Bottom of the lowest band, from local energies, in a body-centred cubic lattice with space group I4₁32

A particle in the infinite continuum has H = −∇² + V, where

V = 2 C₁ + 2.5 C₂
C₁ = sin(x + y) + sin(x − y) + cyclic
C₂ = sin 3x cos y − cos 3x sin z + cyclic

Lengths are in units of a/2π and energies of (2πħ/a)²/2m, for a cube of side a. Reciprocal vectors G = (h, j, l) have integer entries with h + j + l even, and |G|² = h² + j² + l². Bound the least energy E₀, which is measured from V's mean. “+ cyclic” adds the two images, under x → y → z → x, of all the terms before it in its sum.

Bounds are rounded outwards (lower ones down, upper ones up). Percentages come from the printed numbers.

Term by term V ≥ −(2×6 + 2.5×6) = −27, and subdividing the cell proves V ≥ v = −13.6. To improve on E₀ ≥ −13.6, write H = (∇ + ∇S)†·(∇ + ∇S) + ε, with S real and periodic. Here ε = V + ∇²S − |∇S|² is the local energy of exp(−S). The first term is nonnegative and annihilates exp(−S), so min ε ≤ E₀ ≤ max ε (Barta).

Build S from C₁ and C₂. Each symmetrized wave C below has −∇²C = tC, so its coefficient in ∇Cᵢ·∇Cⱼ is that in CᵢCⱼ times (tᵢ + tⱼ − t)/2.

wave | t | size at most
C₁ | 2 | 6
C₂ | 10 | 6
C₃ = sin 2x cos y sin z + cyclic | 6 | 3
C₄ = cos(2x + 2y) + cos(2x − 2y) + cyclic | 8 | 6
C₅ = sin 3x sin 2y cos z − cos 3x sin y sin 2z + cyclic | 14 | 6
C₆ = cos 4x + cos 4y + cos 4z | 16 | 3
C₇ = cos 4x cos 2y − cos 4x cos 2z + cyclic | 20 | 6
C₈ = cos 3x sin 3y sin 2z + cyclic | 22 | 3
C₉ = sin 4x cos 3y sin z + sin 4x cos y sin 3z + cyclic | 26 | 6
C₁₀ = cos(4x + 4y) + cos(4x − 4y) + cyclic | 32 | 6
C₁₁ = sin 6x cos y sin z + cyclic | 38 | 3
C₁₂ = cos 6x cos 2y + cos 6x cos 2z + cyclic | 40 | 6

C₁² = 3 + 4 C₃ − (1/2) C₄, so |∇C₁|² = 6 − 4 C₃ + C₄
C₁C₂ = 2 C₃ + (1/2) C₄ + C₅ − C₆ − (1/2) C₇, so ∇C₁·∇C₂ = 6 C₃ + C₄ − C₅ + 2 C₆ + 2 C₇
C₂² = 3/2 − (1/4) C₄ + C₅ + (1/2) C₇ − C₈ + C₉ + (1/4) C₁₀ − C₁₁ − (1/4) C₁₂, so |∇C₂|² = 15 − (3/2) C₄ + 3 C₅ + C₈ − 3 C₉ − (3/2) C₁₀ + 9 C₁₁ + (5/2) C₁₂

For S = s₁C₁ + s₂C₂, ε has mean −6 s₁² − 15 s₂², and its terms include C₁ times 2 − 2 s₁ and C₂ times 2.5 − 10 s₂.

The coefficients 1 and 0.25 would make ∇²S cancel V. Tuned for a term-by-term estimate, S = 0.14 C₁ + 0.24 C₂ gives
ε = −0.9816 + 1.72 C₁ + 0.1 C₂ − 0.3248 C₃ − 0.0004 C₄ − 0.1056 C₅ − 0.1344 C₆ − 0.1344 C₇ − 0.0576 C₈ + 0.1728 C₉ + 0.0864 C₁₀ − 0.5184 C₁₁ − 0.144 C₁₂.
The waves add up to at most 17.888 in size, so E₀ ≥ −18.87, which is no better than v.

Tuned for the true minimum, S = 0.41 C₁ + 0.18 C₂ gives
ε = −1.4946 + 1.18 C₁ + 0.7 C₂ − 0.2132 C₃ − 0.2671 C₄ + 0.0504 C₅ − 0.2952 C₆ − 0.2952 C₇ − 0.0324 C₈ + 0.0972 C₉ + 0.0486 C₁₀ − 0.2916 C₁₁ − 0.081 C₁₂.
Subdivision proves −6.09 ≤ ε ≤ 5.7 everywhere.

Since min ε is concave in S, it can be maximized numerically, and then proved by subdivision. The listed waves join S in order of their terms' sizes in the last ε above. The shortfall is measured from the upper end of −4.611 ≤ E₀ ≤ −4.610, which Ritz's method and a Schur complement give in 578 fully symmetric functions (the ground state is positive, so it has that symmetry).

waves in S | rounded coefficients of C₁, C₂ | E₀ ≥ | relative shortfall | time
C₁ and C₂ | 0.42, 0.18 | −6.08 | 32% | 0.6 s
+ C₄, C₇ | 0.68, 0.15 | −5.43 | 18% | 0.5 s
+ C₃, C₆, C₁₁ | 0.61, 0.19 | −5.15 | 12% | 0.8 s
+ C₅, C₈, C₉, C₁₀, C₁₂ | 0.65, 0.18 | −4.90 | 6.3% | 0.9 s

Second-order perturbation theory gives −2²×3/2 − 2.5²×(3/2)/10 ≈ −6.938, which is provably too low, by about 50% of |E₀|.

Scale V by λ, and compare the first row's bound and relative shortfall with those of the Schur complement on the 5 functions of least t, which lowers λV among the rest to a floor proved afresh for each λ. Barta's bounds use the unrounded coefficients.

λ | E₀ at most | floor of λV | rounded coefficients in S | Barta | Schur
0.25 | −0.4089 | −3.38 | 0.17, 0.061 | −0.755 (85%) | −0.4103 (0.34%)
1 | −4.610 | −13.6 | 0.42, 0.18 | −6.08 (32%) | −5.53 (20%)
4 | −33.1 | −54.1 | 0.90, 0.45 | −36.0 (8.8%) | −49.6 (50%)
16 | −172.4 | −217 | 1.8, 0.98 | −176.2 (2.2%) | −236 (37%)

Barta's bound is the higher only at λ = 4 and 16.